9 repelling beads joined by 13 springs

Classical beads a to i move in three dimensions. Each of the springs ab, ac, ah, ai, bc, bd, bf, de, ef, eg, ei, fg, fh has the energy r²/2, and each of the 36 pairs of beads adds 1/r, r being their distance. Springs can cross. Enclose the lowest energy E₀.

Bounds are rounded outwards (lower ones down, upper ones up), the best c down, and energies in other dimensions up. Gaps come from the printed bounds.

For any w > 0, 1/r ≥ m(w) − wr²/2 with m = (3/2)w^(1/3), and equality at w = 1/r³. Giving each pair a weight w leaves Σ m(w) plus a quadratic form in the positions, with the matrix Ω = L − L(w), where L is the springs' graph Laplacian and L(w) that of the weights. So Ω ⪰ 0 proves E₀ ≥ Σ m(w).

Equal weights. The degrees are 4, 4, 2, 2, 4, 4, 2, 2, 2, and det(λ − L) = λ(λ − 2)(λ − 4)(λ² − 7λ + 9)(λ⁴ − 13λ³ + 55λ² − 86λ + 44). Its lowest nonzero root, 1.117, must cover the eigenvalue 9w of L(w), so w = 0.1241 (rounded down) and E₀ ≥ 26.93.

Paths. There are 13, 19, 4 pairs at graph distances D = 1, 2, 3. Try w = c/D³. By Cauchy–Schwarz a pair's r² is at most D times the sum of r² along a shortest path, so it loads each spring there by c/D², shared equally among such paths. The loads, divided by c, are
bf: 1 + 4/4 + 2/9 = 2.2222
ai ei: 1 + 4/4 + (2/3)/9 = 2.0741
bd fh: 1 + 3/4 + 1/9 = 1.8611
ab ah de ef: 1 + 3/4 + (2/3)/9 = 1.8241
bc fg: 1 + 2/4 + (5/3)/9 = 1.6852
ac eg: 1 + 2/4 + (1/3)/9 = 1.537
Loads up to 1 keep Ω ⪰ 0, so c ≈ 0.4500. The unrounded c gives m ≈ 1.1495, 0.5747, 0.3832 and E₀ ≥ 27.39. Testing Ω directly allows c = 0.6086, for 30.29.

Free weights. E is convex in the Gram matrix of the beads, so its minimum in 8 dimensions is easy to find, and its unrounded distances give the best w, here rounded down.
pairs | D | r | w | m
ab ef | 1 | 1.166 | 0.63 | 1.2859
ac eg | 1 | 1.167 | 0.629 | 1.2852
ah de | 1 | 1.285 | 0.47 | 1.1662
ai ei | 1 | 1.380 | 0.38 | 1.0865
bc fg | 1 | 1.210 | 0.564 | 1.2393
bd fh | 1 | 1.298 | 0.457 | 1.1554
bf | 1 | 1.433 | 0.339 | 1.0459
ad eh | 2 | 2.206 | 0.0931 | 0.6798
ae | 2 | 2.053 | 0.115 | 0.7294
af be | 2 | 1.719 | 0.196 | 0.8713
bg cf | 2 | 2.441 | 0.0687 | 0.6143
bh df | 2 | 1.783 | 0.176 | 0.8406
bi fi | 2 | 1.836 | 0.161 | 0.8160
cd gh | 2 | 2.354 | 0.0766 | 0.6370
ch dg | 2 | 2.131 | 0.103 | 0.7031
ci gi | 2 | 2.330 | 0.079 | 0.6436
di hi | 2 | 2.028 | 0.119 | 0.7378
ag ce | 3 | 2.784 | 0.0463 | 0.5386
cg | 3 | 3.557 | 0.0222 | 0.4216
dh | 3 | 2.742 | 0.0485 | 0.5470
Ω has the diagonal 1.441, 1.408, 0.411, 0.457, 1.441, 1.408, 0.411, 0.457, 0.522, and exact elimination finds only the positive pivots 1.44, 1.31, 0.101, 0.127, 0.554, 0.07, 0.003, 0.003. So E₀ ≥ 31.345. Weights of 14 digits (<0.01 s) give 31.364561, and with the best of 150 descents in 3D,
31.364561 ≤ E₀ ≤ 31.364562.

Relative to the upper bound, the gap is 14% with equal weights, 13% with paths, 3.4% with the best c and under 0.0001% with free weights. The relaxed optimum spans 3 dimensions (numerically), with Σx² = 8.94, 4.28, 2.42 along its principal axes. The best energies found in 1D (40.0281) and in 2D (32.5075) obey the same bound.